Particular solutions in a convex quadrilateral

The vertices are A(3, 0), B(8, 2), C(6, 6) and D(0, 1), anticlockwise. Enclose the lowest eigenvalues of the continuum −∇² with hard walls.

Bounds are rounded outwards (lower ones down, upper ones up), and the relative error ε is rounded up.

In polar coordinates about a corner, with θ = 0 on the next side and continuous across the polygon, write [ν] = J_ν(1.03r) sin νθ. If ν is a multiple of 180°/angle, this vanishes on both adjacent sides. The sum u of the terms below solves −∇²u = 1.03²u exactly, and is fitted to be small on the walls. Every fit starts from an accurate finite-element estimate of the level.

corner | angle | terms | r, θ at (4.5, 2.5) | value there
A | 139.76° | 0.34[1.288] − 0.17[2.576] + 0.15[3.864] + 0.01[5.152] | 2.915, 37.2° | 0.056
B | 85.24° | 1.52[2.112] − 0.46[4.224] + 0.33[6.335] | 3.536, 55.3° | 0.681
C | 76.76° | 0.55[2.345] + 0.37[4.690] | 3.808, 27.0° | 0.263
D | 58.24° | −0.01[6.181] | 4.743, 36.9° | 0.001

side | u at its midpoint, corner by corner | proved bound on its size along the side
AB | 0.011 − 0.002 = 0.009 | 0.023
BC | −0.0006 + 0.0034 = 0.0028 | 0.0090
CD | 0.0385 − 0.0358 = 0.0027 | 0.018
DA | −0.001 + 0.003 = 0.002 | 0.032

On the disc of radius 1.7 about (4.5, 2.5), the angular mean of u is 1.001 J₀(1.03r), whose square integrates to 1.001²π×1.7²(J₀² + J₁²), with J₀ = 0.368 and J₁ = 0.580 at the rim. So ‖u‖ ≥ 2.07. Then ε = (wall maximum)√area/‖u‖ ≤ 0.032√22.5/2.07 ≤ 0.074, and Moler–Payne puts a level between 1.03²/(1 ± ε), in [0.98, 1.15]. It is λ₁, since finite elements prove λ₂ ≥ 1.87. Longer sums, with the wavenumber refitted, give:

terms | relative error ε | lower | upper | time
16 | 0.013 | 1.054 | 1.083 | 80 ms
24 | 0.00037 | 1.06858 | 1.06938 | 0.1 s
32 | 3.5×10⁻⁵ | 1.068945 | 1.069021 | 0.1 s
40 | 7.6×10⁻⁶ | 1.068974 | 1.068992 | 0.2 s
48 | 1.8×10⁻⁶ | 1.0689810 | 1.0689849 | 0.4 s

With one corner left out and all 32 terms placed at the others, ε is 0.014 without A (ν = 1.288), 0.00037 without D (ν = 3.091), 0.00033 without C (ν = 2.345) and 0.00030 without B (ν = 2.112).

Higher levels are enclosed in the same way, and numbered by finite-element bounds on their neighbours.

level | the one before ≤ | the next ≥ | ε, 48 terms | enclosure
2 | 1.07 | 3.04 | 1.5×10⁻⁶ | 1.8862325 to 1.8862382
3 | 1.89 | 3.20 | 9.2×10⁻⁶ | 3.079355 to 3.079413
4 | 3.08 | 4.39 | 1.2×10⁻⁶ | 3.2504356 to 3.2504435